Bounds on the spin states of two spin-1/2 ions joined by two ligands at 105°

The cluster has six orbitals and 10 electrons, with model parameters in eV:
- ions A and B: orbital d₁ at ε = −1; U = 5
- ligands L and M: orbitals x and y at ε = −6; U = 3, J = 0.6
Each atom has Σ εᵢnᵢ + U Σ nᵢ↑nᵢ↓, plus Kanamori's (U − 5J/2)nᵢnⱼ − 2J Sᵢ·Sⱼ + J(c†ᵢ↑c†ᵢ↓cⱼ↓cⱼ↑ + h.c.) for each pair of its orbitals. The hopping −t Σσ (c†ᵢσ cⱼσ + h.c.) has t = 0.79 for A(d₁)–L(x) and A(d₁)–M(x); t = −0.79 for B(d₁)–L(x) and B(d₁)–M(x); t = 0.61 for A(d₁)–L(y), B(d₁)–L(y), A(d₁)–M(y) and B(d₁)–M(y); t = −0.1 for A(d₁)–B(d₁).

E(S) is this finite model's lowest energy with total spin S, measured from −26 eV, the rounded minimum without hopping. Which spin is lowest, and how much of the Hilbert space does a proof need?

Bounds are rounded outwards (lower ones down, upper ones up, after a tiny safety margin that can shift even round values). Differences and percentages come from the printed numbers.

Write n(s) for an atom with n electrons and spin s. The atomic multiplets used below are
- A and B: 0(0) at 0; 1(1/2) at −1; 2(0) at 3
- L and M: 2(1) at −10.8; 2(0) at −9.6 and −8.4; 3(1/2) at −12; 4(0) at −12

Sort the states of spin S into classes by the multiplet on each atom, merging classes that differ by a symmetry of the bond pattern. If a state's parts have lengths xₖ, then ⟨H⟩ ≥ Σ fₖxₖ² − 2Σ τₖₗxₖxₗ, where fₖ is class k's atomic energy and τₖₗ, for l < k, is the norm of the hopping between two classes. So this comparison matrix's lowest eigenvalue bounds E(S) from below. The matrix has six classes for S = 0 and four classes for S = 1. Hopping within a class lowers f by the amount shown.

class | A L M B | f | τ to earlier rows, S = 0 | τ to earlier rows, S = 1 | x² at the bound, S = 1 | true weight
1 | 1(1/2) 4(0) 4(0) 1(1/2) | 0 | – | – | 0.818 | 0.828
2 | 2(0) 4(0) 3(1/2) 1(1/2) | 4 | 2.00 to 1, 0.100 within | 2.00 to 1, 0.100 within | 0.173 | 0.165
3 | 2(0) 4(0) 4(0) 0(0) | 5 | 0.200 to 1, 2.00 to 2 | no such state | – | –
4 | 2(0) 3(1/2) 3(1/2) 2(0) | 8 | 1.58 to 2 | 1.58 to 2 | 0.006 | 0.004
5 | 2(0) 4(0) 2(1) 2(0) | 9.2 | no such state | 1.41 to 2 | 0.003 | 0.003
6 | 2(0) 4(0) 2(0) 2(0) | 10.4 | 1.41 to 2 | no such state | – | –
7 | 2(0) 4(0) 2(0) 2(0) | 11.6 | 1.41 to 2 | no such state | – | –

With their entries unrounded, the matrices' lowest eigenvalues are at least −1.1311 and −0.9180. Next, keep all states below a cut in f. Alone they give an upper bound. Keeping their coupling to the rest, whose own block is replaced by floors from its comparison matrix, gives a lower bound. For S = 1 the cuts keep 1, 9 and 15 of 15 states. The last row is a verified diagonalization, and the others took 0.06 s in all.

method | E(0) | E(1)
classes by charge alone | ≥ −1.1068 | ≥ −0.9180
classes by multiplet | ≥ −1.1311 | ≥ −0.9180
cut at 1 eV | [−1.132, 0.001] | [−0.918, 0.001]
cut at 6 eV | [−0.8880, −0.8223] | [−0.8912, −0.8297]
cut at 10 eV | [−0.8880, −0.8581] | [−0.8912, −0.8911]
all states | [−0.88799, −0.88798] | [−0.89119, −0.89118]

For S = 1 the multiplet bound misses the last row's upper end by 0.02682 eV, or 3.0% of |E(1)|, which measures the gain from hopping. Making the true state's couplings between classes all negative changes nothing, so the slack comes from its parts not attaining the norms and floors. Finer classes needn't help: for S = 0, splitting the charge classes by multiplet lowers the bound. The ground state is a triplet, and the singlet is 3.19 to 3.21 meV higher. Given its upper bound, the rows down to the cut at 6 eV already exclude the other spin shown. Comparing the bounds by multiplet with each other would wrongly favour S = 0.

With every hopping scaled, the bound by multiplet and a numerical eigenvector give these brackets.

factor | E(0) | E(1) | width/|E(1)|
0.25 | [−0.0649, −0.0618] | [−0.06220, −0.06182] | 0.61%
0.5 | [−0.270, −0.240] | [−0.2450, −0.2416] | 1.4%
1.5 | [−2.481, −1.809] | [−1.884, −1.807] | 4.3%
2 | [−4.096, −2.905] | [−3.026, −2.883] | 5.0%